Hydrogen in a lens-shaped cavity and an electric field

Hard paraboloids keep an electron to r + z < 6 and r − z < 6, with H = −½∇² − 1/r + 0.2z, in atomic units. Enclose E, the lowest level with L_z = 1, in the 3D continuum.

Bounds are rounded outwards (lower ones down, upper ones up), as are the least and greatest ratios before they are added. Gaps come from the printed numbers.

The cavity runs from z = −3 to 3, so the free atom gives E ≥ −0.125 − 0.6.

With ξ = r + z, η = r − z and ψ = (x + iy) f(ξ)g(η), r(H − ε)ψ/ψ = α(ξ) + β(η) − 1, where
  αf = −ξf″ − 2f′ + (0.05ξ² − ½εξ)f,
  βg = −ηg″ − 2g′ + (−0.05η² − ½εη)g.
For positive f and g that vanish at the wall, min α + min β ≥ 1 proves E ≥ ε, and max α + max β ≤ 1 proves E ≤ ε, since (H − ε)ψ/ψ then has one sign (Barta). Put ξ = 6t in f and η = 6t in g, with derivatives in t from now on. When a quotient's numerator and denominator are expanded in t^j(1 − t)^(n − j), it is a weighted mean of the ratios of their coefficients.

At ε = 0.04:
  αf = −(1/6)t f″ − (1/3)f′ − (0.12t − 1.8t²)f, and a finite α needs f″(1) = −2f′(1),
  f = (1 − t)(13 − 17t + 4t² + 7t³ − 5t⁴ + t⁵) = 13 − 30t + 21t² + 3t³ − 12t⁴ + 6t⁵ − t⁶,
  α = (10 − 12.56t + 8.44t² − 8.08t³ − 0.64t⁴ + 13.2t⁵ − 9.12t⁶ + 1.8t⁷)/(13 − 17t + 4t² + 7t³ − 5t⁴ + t⁵),
  with ratios 10/13 ≈ 0.7692, 57.44/74 ≈ 0.7762, 143.08/175 ≈ 0.8176, 195.72/227 ≈ 0.8622, 150.24/178 ≈ 0.8440, 68.8/86 ≈ 0.8000, 19.88/24 ≈ 0.8283, 3.04/3 ≈ 1.0133.
  βg = −(1/6)t g″ − (1/3)g′ − (0.12t + 1.8t²)g, and a finite β needs g″(1) = −2g′(1),
  g = (1 − t)(11 + 2t + 3t² − 3t³ − 6t⁴ + 3t⁵) = 11 − 9t + t² − 6t³ − 3t⁴ + 9t⁵ − 3t⁶,
  β = (3 + 0.68t − 6.04t² + 20.04t³ − 26.04t⁴ + 6.12t⁵ + 10.44t⁶ − 5.4t⁷)/(11 + 2t + 3t² − 3t³ − 6t⁴ + 3t⁵),
  with ratios 3/11 ≈ 0.2727, 21.68/79 ≈ 0.2744, 61.04/246 ≈ 0.2481, 105.04/427 ≈ 0.2460, 112.32/437 ≈ 0.2570, 61.04/258 ≈ 0.2366, 19.6/80 ≈ 0.2450, 2.8/10 ≈ 0.2800.
Since 0.769 + 0.236 > 1, E ≥ 0.04.

At ε = 0.1:
  3αf = −0.5t f″ − f′ − (0.9t − 5.4t²)f,
  f = (1 − t)(17 − 23t + 9t² + 4t³ − 4t⁴ + t⁵) = 17 − 40t + 32t² − 5t³ − 8t⁴ + 5t⁵ − t⁶,
  α = (40 − 71.3t + 86.5t² − 78.3t³ + 24t⁴ + 25.2t⁵ − 22.5t⁶ + 5.4t⁷)/[3(17 − 23t + 9t² + 4t³ − 4t⁴ + t⁵)],
  with ratios 40/51 ≈ 0.7843, 208.7/288 ≈ 0.7247, 498.7/684 ≈ 0.7291, 684.7/897 ≈ 0.7633, 549.8/711 ≈ 0.7733, 262.9/345 ≈ 0.7620, 71.4/96 ≈ 0.7438, 9/12 ≈ 0.7500.
  15βg = −2.5t g″ − 5g′ − (4.5t + 27t²)g,
  g = (1 − t)(2 + t − 2t⁴ + t⁵) = 2 − t − t² − 2t⁴ + 3t⁵ − t⁶,
  β = (5 + 11t − 38.5t² + 93t³ − 105t⁴ + 9t⁵ + 49.5t⁶ − 27t⁷)/[15(2 + t − 2t⁴ + t⁵)],
  with ratios 5/30 ≈ 0.1667, 46/225 ≈ 0.2044, 132.5/720 ≈ 0.1840, 240.5/1275 ≈ 0.1886, 277/1320 ≈ 0.2098, 137/780 ≈ 0.1756, 33/240 ≈ 0.1375, −3/30 ≈ −0.1000.
Since 0.785 + 0.210 < 1, E ≤ 0.1.

Polynomials fitted to flatten α and β do better, and are checked exactly. Numerical solutions guide the fits and each ε. The ranges are taken at ε ≈ E, and gaps are relative to the rise 0.193 above the free level.
degree | range of α | range of β | lower | upper | relative gap | seconds
2 | 2.1 | 1.5 | −0.7 | 1.1 | 9.3 | 0.09
3 | 0.21 | 0.36 | −0.24 | 0.16 | 2.1 | 0.1
4 | 0.054 | 0.15 | 0.02 | 0.16 | 0.73 | 0.1
6 | 0.0038 | 0.0025 | 0.0663 | 0.0694 | 0.016 | 0.1
8 | 1.4e-4 | 1.5e-4 | 0.06771 | 0.06786 | 7.8e-4 | 0.2
11 | 2.4e-7 | 3.0e-7 | 0.06778724 | 0.06778751 | 1.4e-6 | 0.2
15 | 2.3e-11 | 1.4e-11 | 0.067787375954 | 0.067787375975 | 1.1e-10 | 0.3
α and β approach the separation constants 0.7792 and 0.2208 (uncertified).

Varying the limit on r + z:
limit on r + z | lower | upper
4.2 | 0.15670 | 0.15671
5.4 | 0.08532 | 0.08533
6 | 0.06778 | 0.06779
8.4 | 0.04440 | 0.04441